Frustrating spins 1/2 on a triangulated polyhedron with 10 vertices

All 10 sites have spin s = 1/2. H = Σ J Sᵢ·Sⱼ over 24 bonds:
J = 1 on 1–2, 1–4, 1–5, 2–3, 3–4, 3–8, 5–6, 6–7, 6–10, 7–9, 8–9, 9–10
J = x on 2–4, 2–5, 2–7, 2–8, 4–5, 4–8, 4–10, 5–7, 5–10, 7–8, 7–10, 8–10
As x rises from 0, bound the first point x* at which the ground state's total spin changes.

Bounds are rounded outwards (lower ones down, upper ones up), and the intercepts and slopes of the states' lines are rounded up. Percentages come from the printed bounds.

Write H = A + xB. For x ≤ 0, Lieb–Mattis applies to the sublattices {1,3,6,9} and {2,4,5,7,8,10}, of spins 4×1/2 = 2 and 6×1/2 = 3, so S = 1. Let E be the lowest energy with S = 1, and F that of the other 5 sectors. Certified diagonalization (<0.1 s) gives, at x = 0:
S | multiplets | energy ≥ | slope ⟨B⟩ ≤
0 | 42 | −4.246 | 0.277
1 | 90 | −4.807 | 2.371
2 | 75 | −3.564 | 2.530
3 | 35 | −1.809 | 2.644
4 | 9 | 0.499 | 3.001
The one sector left out has energy ≥ 2.999.

Split B into solvable pieces, with S(…) summing spins:
  0.25 S(2,4,5)² ≥ 0.25×(1/2)×(3/2) = 0.1875; likewise S(2,4,8)², S(5,7,10)² and S(7,8,10)²
  0.25 S(2,5,7)² ≥ 0.25×(1/2)×(3/2) = 0.1875; likewise S(2,7,8)², S(4,5,10)² and S(4,8,10)²
Pairs in several pieces get their full J: 2×0.5 = 1 on 2–4, 2–5, 2–7 (and pairs equivalent by symmetry). Subtract the squares' s(s+1) terms, 6×0.75 = 4.5. So B ≥ 4×0.1875 + 4×0.1875 − 4.5 = −3. By Weyl, F ≥ −4.246 − 3x while E's state at x = 0 gives E ≤ −4.806 + 2.371x, so x* ≥ 0.56/5.371 ≥ 0.104.

E and F are concave, so they lie above their chords and below their states' lines ⟨A⟩ + x⟨B⟩. The spin holds while one of E's lines is under F's chords, and has changed once one of F's lines is under E's chords. A coarse scan first finds the spin changed at x = 0.5, so start there.
x = 0.5: E ≥ −3.925 with line −4.209 + 0.57x, and F ≥ −4.209 (S = 0) with line −4.118 − 0.179x.
  −4.806 + 2.371x minus F's chord is −0.56 at 0 and 0.5885 at 0.5, so x* ≥ 0.5×0.56/1.1485 ≥ 0.24.
  −4.118 − 0.179x minus E's chord is 0.689 at 0 and −0.2825 at 0.5, so x* ≤ 0.5×0.689/0.9715 ≤ 0.36.
x = 0.3: E ≥ −4.17 with line −4.693 + 1.749x, and F ≥ −4.196 (S = 0) with line −4.207 + 0.041x.
  −4.693 + 1.749x minus F's chord is −0.447 at 0 and 0.0277 at 0.3, so x* ≥ 0.3×0.447/0.4747 ≥ 0.2824.
  −4.207 + 0.041x minus E's chord is 0.6 at 0 and −0.0247 at 0.3, so x* ≤ 0.3×0.6/0.6247 ≤ 0.2882.
x = 0.285: E ≥ −4.1959 with line −4.71 + 1.8041x, and F ≥ −4.1962 (S = 0) with line −4.2117 + 0.0547x.
  −4.71 + 1.8041x minus F's chord is −0.464 at 0 and 0.0003685 at 0.285, so x* ≥ 0.285×0.464/0.4643685 ≥ 0.2847.
  −4.2117 + 0.0547x minus E's chord is 0.5953 at 0 and −0.0002105 at 0.285, so x* ≤ 0.285×0.5953/0.5955105 ≤ 0.2849.

So 0.2847 ≤ x* ≤ 0.2849. The width is 0.070% of the lower end, and Weyl's bound reached 37% of that end. To first order in x, S = 0 would cross at (−4.246 + 4.807)/(2.371 − 0.277) ≈ 0.268. Classical spins start to cant near 0.167. Further diagonalization finds a ground state with S = 0 at x = 0.286, 0.5, 1, 1.5, 2, 3, 5 and 10.